Cutting planes from counting electrons and coupling spins: the valence electrons of AlC at 3.25 Å

AlC, with its nuclei 3.25 Å apart along z. We keep 7 electrons in 8 localized ROHF/cc-pVDZ orbitals of the quartet, and freeze the other 12. Filled in the mean field: 1 = s(C), 2 = s(Al). Half filled: 3 = σ(Al–C), 4 = px(C), 5 = py(C). Empty: 6 = px(Al), 7 = py(Al), 8 = σ*(Al–C).

H = Σ h_pq E_pq + ½ Σ (pq|rs)(E_pq E_rs − δ_qr E_ps), where E_pq = a_p†a_q + b_p†b_q, and a and b annihilate up and down electrons. Our bounds are for this finite model, defined by these rounded integrals, with h_pq = h_qp, (pq|rs) = (qp|rs) = (rs|pq) and all others zero. Repulsion integrals under 5 were replaced by their mean field. All energies are in millihartree.
h11 = −2744, h22 = −1643, h33 = −1795, h44 = −2364, h55 = −2364, h66 = −1386, h77 = −1386, h88 = −2130, h12 = −22, h13 = 66, h18 = 131, h23 = −174, h28 = −34, h38 = 420, h46 = 65, h57 = 65
(11|11) = 557, (11|22) = 158, (11|33) = 296, (11|44) = 535, (11|55) = 535, (11|66) = 157, (11|77) = 157, (11|88) = 452, (22|22) = 356, (22|33) = 256, (22|44) = 154, (22|55) = 154, (22|66) = 316, (22|77) = 316, (22|88) = 213, (33|33) = 280, (33|44) = 281, (33|55) = 281, (33|66) = 233, (33|77) = 233, (33|88) = 299, (44|44) = 553, (44|55) = 498, (44|66) = 155, (44|77) = 153, (44|88) = 421, (55|55) = 553, (55|66) = 153, (55|77) = 155, (55|88) = 421, (66|66) = 311, (66|77) = 276, (66|88) = 200, (77|77) = 311, (77|88) = 200, (88|88) = 417
(13|13) = 43, (14|14) = 110, (15|15) = 110, (18|18) = 81, (23|23) = 44, (26|26) = 68, (27|27) = 68, (28|28) = 22, (34|34) = 11, (35|35) = 11, (36|36) = 11, (37|37) = 11, (38|38) = 102, (45|45) = 28, (48|48) = 21, (58|58) = 21, (67|67) = 17, (68|68) = 7, (78|78) = 7
(11|13) = −38, (11|18) = −33, (11|23) = 43, (11|38) = −158, (11|46) = −32, (11|57) = −32, (22|13) = 25, (22|18) = −9, (22|23) = −13, (22|28) = 8, (22|38) = 70, (22|46) = 9, (22|57) = 9, (33|13) = 5, (33|18) = −12, (33|23) = 24, (33|28) = 12, (33|38) = −17, (44|13) = −39, (44|18) = −29, (44|23) = 40, (44|38) = −144, (44|46) = −34, (44|57) = −29, (55|13) = −39, (55|18) = −29, (55|23) = 40, (55|38) = −144, (55|46) = −29, (55|57) = −34, (66|13) = 21, (66|18) = −9, (66|28) = 13, (66|38) = 54, (66|46) = 9, (66|57) = 7, (77|13) = 21, (77|18) = −9, (77|28) = 13, (77|38) = 54, (77|46) = 7, (77|57) = 9, (88|13) = −15, (88|18) = −35, (88|23) = 34, (88|28) = 6, (88|38) = −105, (88|46) = −20, (88|57) = −20
(12|13) = 5, (12|18) = −6, (12|23) = 6, (13|18) = −48, (13|28) = 5, (13|38) = 32, (13|46) = 6, (13|57) = 6, (14|16) = −9, (14|26) = 6, (14|34) = −12, (14|36) = 6, (14|48) = −7, (15|17) = −9, (15|27) = 6, (15|35) = −12, (15|37) = 6, (15|58) = −7, (18|23) = −7, (23|28) = 28, (23|38) = −15, (26|68) = 7, (27|78) = 7, (28|38) = 6, (34|48) = −12, (35|58) = −12, (36|68) = 8, (37|78) = 8, (38|46) = 16, (38|57) = 16

How far can a lower bound on the energy E of the lowest quartet be raised by linear inequalities that can be derived by hand, with no new matrix conditions? The variational 2-RDM (two-electron reduced density matrix) lower bound, or bootstrap, is a semidefinite program. Its unknowns are the one- and two-body moments (expectation values), and it minimizes ⟨H⟩ under conditions that the true state meets. The moments that it finds, the minimizer, need not be those of any state. They can be taken real, and averaged over spin rotations and the changes of orbitals' signs that leave H unchanged. For an open shell, averaging over rotations makes the program smaller but the bound weaker. We start with the sum rules ⟨N⟩ = 7, ⟨E_pq N⟩ = 7⟨E_pq⟩ and ⟨S²⟩ = 15/4, and with ⟨O†O⟩ ≥ 0 for every O that removes two electrons (the P condition), adds two (Q) or moves one (G). At each step we try several further conditions, and keep the cheapest that gains at least three quarters as much as the best.

For orbital 1, say, α1 = a1†a1, β1 = b1†b1, α1′ = 1 − α1, n1 = E11, m1 = 2 − n1, q1 = n1 − 1, S1 is its spin, and z1, s1 and d1 project on zero, single and double occupation. A configuration lists the number of electrons in each orbital. The upper bound comes from a truncated configuration-interaction (CI) trial state, here CI in the configurations 22111000, 22001101, 22010011, 22101100, 22110010, 22011001, 20111200, 20111020, 12111001, 02111002, 12211000 and 20211001, at −9224.856. Its main configurations, with their weights rounded down, are 22111000 87.1%, 22001101 2.2%, 22010011 2.2%, 20111200 1.5%, 20111020 1.5%, 12111001 1.3%. We build several such states with the help of full CI, which is affordable here, and pick one with a small error. Full CI also guides the search, by showing how much is left to gain. Numbers are computed in floating point unless they are called proved. Proved bounds are rounded outwards. Unproved energies and gains can be off by 1 in their last digit, as we round them so that they add up. Working uses the printed numbers, an expectation value given without working uses the unrounded moments, and a 0 may be a small number rounded.

Step 1. P, Q and G give −9278.352, which leaves a gap of 53.496. We show a few of the moments, rounded, in units of 10⁻³. We mostly pick ones that differ a lot from the trial state's, or that a test below depends on.
moment | meaning | trial state | minimizer
n8 | electrons in σ*(Al–C) | 76 | 312
q4 | excess electrons in px(C) | −34 | −176
q5 | excess electrons in py(C) | −34 | −176
s3 | σ(Al–C) singly occupied | 946 | 700
z1 | s(C) empty | 6 | 47
m2n6 | holes in s(Al) times electrons in px(Al) | 63 | 187
E83 | an electron from σ(Al–C) to σ*(Al–C) | −105 | −359
Against the trial state, the minimizer changes the terms of H that move no electrons by +95.72. Among the others, it saves most on moving an electron from σ(Al–C) to σ*(Al–C) (−61.44).

To find the numbered tests, we scan thousands of simple inequalities at the minimizer, and pick a few that it breaks, favouring short ones with a large estimated gain.

(1) X = α4 + β4 + α5 + β5 − α1′ − 1 takes integer values, so X(X − 1) ≥ 0.
⟨½X(X − 1)⟩ = ⟨1 + 2 α1′ − α4 − β4 − α5 − β5 − α1′α4 − α1′β4 − α1′α5 − α1′β5 + α4β4 + α4α5 + β4α5 + α4β5 + β4β5 + α5β5⟩ = 1000 + 2(51) − 412 − 412 − 412 − 412 − 27 − 38 − 27 − 38 + 4 + 203 + 102 + 102 + 203 + 4 = −58, which is impossible. The trial state gives 0.

(2) The spin of py(C) can couple to s(C) only while that holds one electron, and S1·S5 is −¾ in a singlet and ¼ in a triplet. So S1·S5 ≤ ¼ s1.
⟨¼ s1 − S1·S5⟩ = ¼(9) − 16 = −13.75, which is impossible. The trial state gives 0.

(3) X = n6 + n7 − m2, the electrons in s(Al), px(Al) and py(Al) less 2, takes integer values, so X² ≥ X.
⟨X⟩ = ⟨n6 + n7 − m2⟩ = 262 + 262 − 174 = 350
⟨X²⟩ = ⟨m2 + n6 + n7 + 2 z2 + 2 d6 + 2 d7 − 2 m2n6 − 2 m2n7 + 2 n6n7⟩ = 174 + 262 + 262 + 2(82) + 2(26) + 2(26) − 2(187) − 2(187) + 2(23) = 264
⟨½X(X − 1)⟩ = ½(264) − ½(350) = −43, which is impossible. The trial state gives 3.

A condition's cost is its number of Lagrange multipliers: one for an equation or inequality, and r(r + 1)/2 for each spin block with r rows, which makes 6304 for P, Q and G. Its gain is the rise in the bound when we add it and solve again.
condition | cost | gain
(1) alone | 1 | 1.542
(2) alone | 1 | 0.750
(3) alone | 1 | 1.052
(2) for every choice of orbitals | 56 | 4.936
(3) for every choice of orbitals | 56 | 1.052
(1) for every choice of orbitals | 168 | 1.542
We keep (2) for every choice of orbitals, and the gap falls to 48.560.

Step 2.
moment | meaning | trial state | minimizer
q4 | excess electrons in px(C) | −34 | −173
q5 | excess electrons in py(C) | −34 | −173
s3 | σ(Al–C) singly occupied | 946 | 701
m2n6 | holes in s(Al) times electrons in px(Al) | 63 | 161
E83 | an electron from σ(Al–C) to σ*(Al–C) | −105 | −350

(4) X = α6 + β6 + α7 + β7 − β2′ takes integer values, so X(X − 1) ≥ 0.
⟨½X(X − 1)⟩ = ⟨β2′ − β2′α6 − β2′β6 − β2′α7 − β2′β7 + α6β6 + α6α7 + β6α7 + α6β7 + β6β7 + α7β7⟩ = 81 − 42 − 39 − 42 − 39 + 25 + 0 + 0 + 0 + 0 + 25 = −31, which is impossible. The trial state gives 1.

(5) An orbital that is empty or doubly occupied acts as a spin ½ (Anderson's pseudospin), which adding a pair flips. W = ¼[(n5 − 1)(n6 − 1) + (E56² + E65²)] is a product of the pseudospins of py(C) and px(Al). It is ¼ or −¾ if neither is singly occupied, and otherwise 0. So W ≤ ¼(1 − s5).
⟨¼(1 − s5) − W⟩ = ⟨¼ + ¼ q5 − ¼ s5 − ¼ q5n6 − ½ E65²⟩ = 250 + ¼(−173) − ¼(821) − ¼(41) − ½(2) = −9.75, which is impossible. The trial state gives 0.

(6) X = m1 − q4 − q5, or 4 less the electrons in s(C), px(C) and py(C), takes integer values, so X² ≥ X.
⟨X⟩ = ⟨m1 − q4 − q5⟩ = 84 − (−173) − (−173) = 430
⟨X²⟩ = ⟨2 + m1 + 2 z1 − s4 − s5 − 2 m1q4 − 2 m1q5 + 2 q4q5⟩ = 2000 + 84 + 2(37) − 821 − 821 − 2(32) − 2(32) + 2(−24) = 340
⟨½X(X − 1)⟩ = ½(340) − ½(430) = −45, which is impossible. The trial state gives 6.2.

A triangle inequality says that the probabilities of an occupation pattern on three spin orbitals and of its opposite have a nonnegative sum.
condition | cost | gain
(4) alone | 1 | 0.497
(5) alone | 1 | 0.173
(6) alone | 1 | 0.901
(1) alone | 1 | 1.409
(4), (5) and (6) | 3 | 1.187
(5) for every choice of orbitals | 56 | 0.355
(6) for every choice of orbitals | 56 | 0.901
(4) for every choice of orbitals | 168 | 0.497
(1) for every choice of orbitals | 168 | 1.409
all triangle inequalities | 1120 | 1.482
We keep (1) alone, and the gap falls to 47.151.

Step 3.
moment | meaning | trial state | minimizer
n8 | electrons in σ*(Al–C) | 76 | 294
q5 | excess electrons in py(C) | −34 | −153
s3 | σ(Al–C) singly occupied | 946 | 673
m1q5 | holes in s(C) times excess electrons in py(C) | 0 | 29
E83 | an electron from σ(Al–C) to σ*(Al–C) | −105 | −321

(7) X = α5 + β5 − α1′ takes integer values, so X(X − 1) ≥ 0.
⟨½X(X − 1)⟩ = ⟨α1′ − α1′α5 − α1′β5 + α5β5⟩ = 41 − 27 − 28 + 3 = −11, which is impossible. The trial state gives 0.

condition | cost | gain
(7) alone | 1 | 0.307
(4), (5) and (6) | 3 | 0.153
(7) for every choice of orbitals | 56 | 0.812
all triangle inequalities | 1120 | 0.858
We keep (7) for every choice of orbitals, and the gap falls to 46.339.

Step 4.
moment | meaning | trial state | minimizer
q3 | excess electrons in σ(Al–C) | −45 | −251
s3 | σ(Al–C) singly occupied | 946 | 666
m2n6 | holes in s(Al) times electrons in px(Al) | 63 | 161
m2n7 | holes in s(Al) times electrons in py(Al) | 63 | 161
E83 | an electron from σ(Al–C) to σ*(Al–C) | −105 | −307
Against the trial state, the minimizer changes the terms of H that move no electrons by +91.69. Among the others, it saves most on moving an electron from σ(Al–C) to σ*(Al–C) (−56.00).

(8) X = β6 + α7 + β7 − α2′ takes integer values, so X(X − 1) ≥ 0.
⟨½X(X − 1)⟩ = ⟨α2′ − α2′β6 − α2′α7 − α2′β7 + β6α7 + β6β7 + α7β7⟩ = 81 − 42 − 39 − 42 + 0 + 1 + 25 = −16, which is impossible. The trial state gives 1.

condition | cost | gain
(8) alone | 1 | 0.391
(4), (5) and (6) | 3 | 0.359
(8) for every choice of orbitals | 168 | 0.532
all triangle inequalities | 1120 | 0.046
We keep (8) for every choice of orbitals, and the gap falls to 45.807.

One more scan finds no promising inequality that differs much from the earlier tests, so we stop.

Erdahl's T1 condition is ⟨O†O + OO†⟩ ≥ 0 for any sum O of products of three annihilators. The three-body terms cancel. T2 is like T1, but for products of a creator followed by two annihilators. T2′ extends T2 by letting each of its two squares add its own single annihilators, on any of the same orbitals, to O.
These four additions cost 281, and close 14% of the gap. Leaving out each addition in turn would lose 5.261, 0.735, 1.067 and 0.532. For comparison, P, Q and G would leave 42.853 with all of T1 at a cost of 15792, or 22.364 with all of T2′ at a cost of 164856. On top of all of T2′, our inequalities would still gain 0.917, so it doesn't imply them all.

For the member of the multiplet with Sz = S, which S₊ annihilates, instead of the average over rotations, P, Q and G alone would cost 18200 and leave an energy gap of 27.319.

For the conditions that we kept, the Lagrange multipliers write H as a constant plus terms with nonnegative expectation values (a sum-of-squares certificate, too long to print). Rounding them and the trial state, checking in exact arithmetic and rounding the result outwards proves −9270.664 ≤ E ≤ −9224.855.
Evaluating the certificate in the trial state shows where the remaining gap is, rounded so as to add up: 5.618 in P, 12.530 in Q, 27.522 in G, 0.069 in (2) for every choice of orbitals and 0.068 in (8) for every choice of orbitals. The other conditions have under 0.001 each. Full CI gives −9237.104, so 12.248 of the gap is the trial state's own error.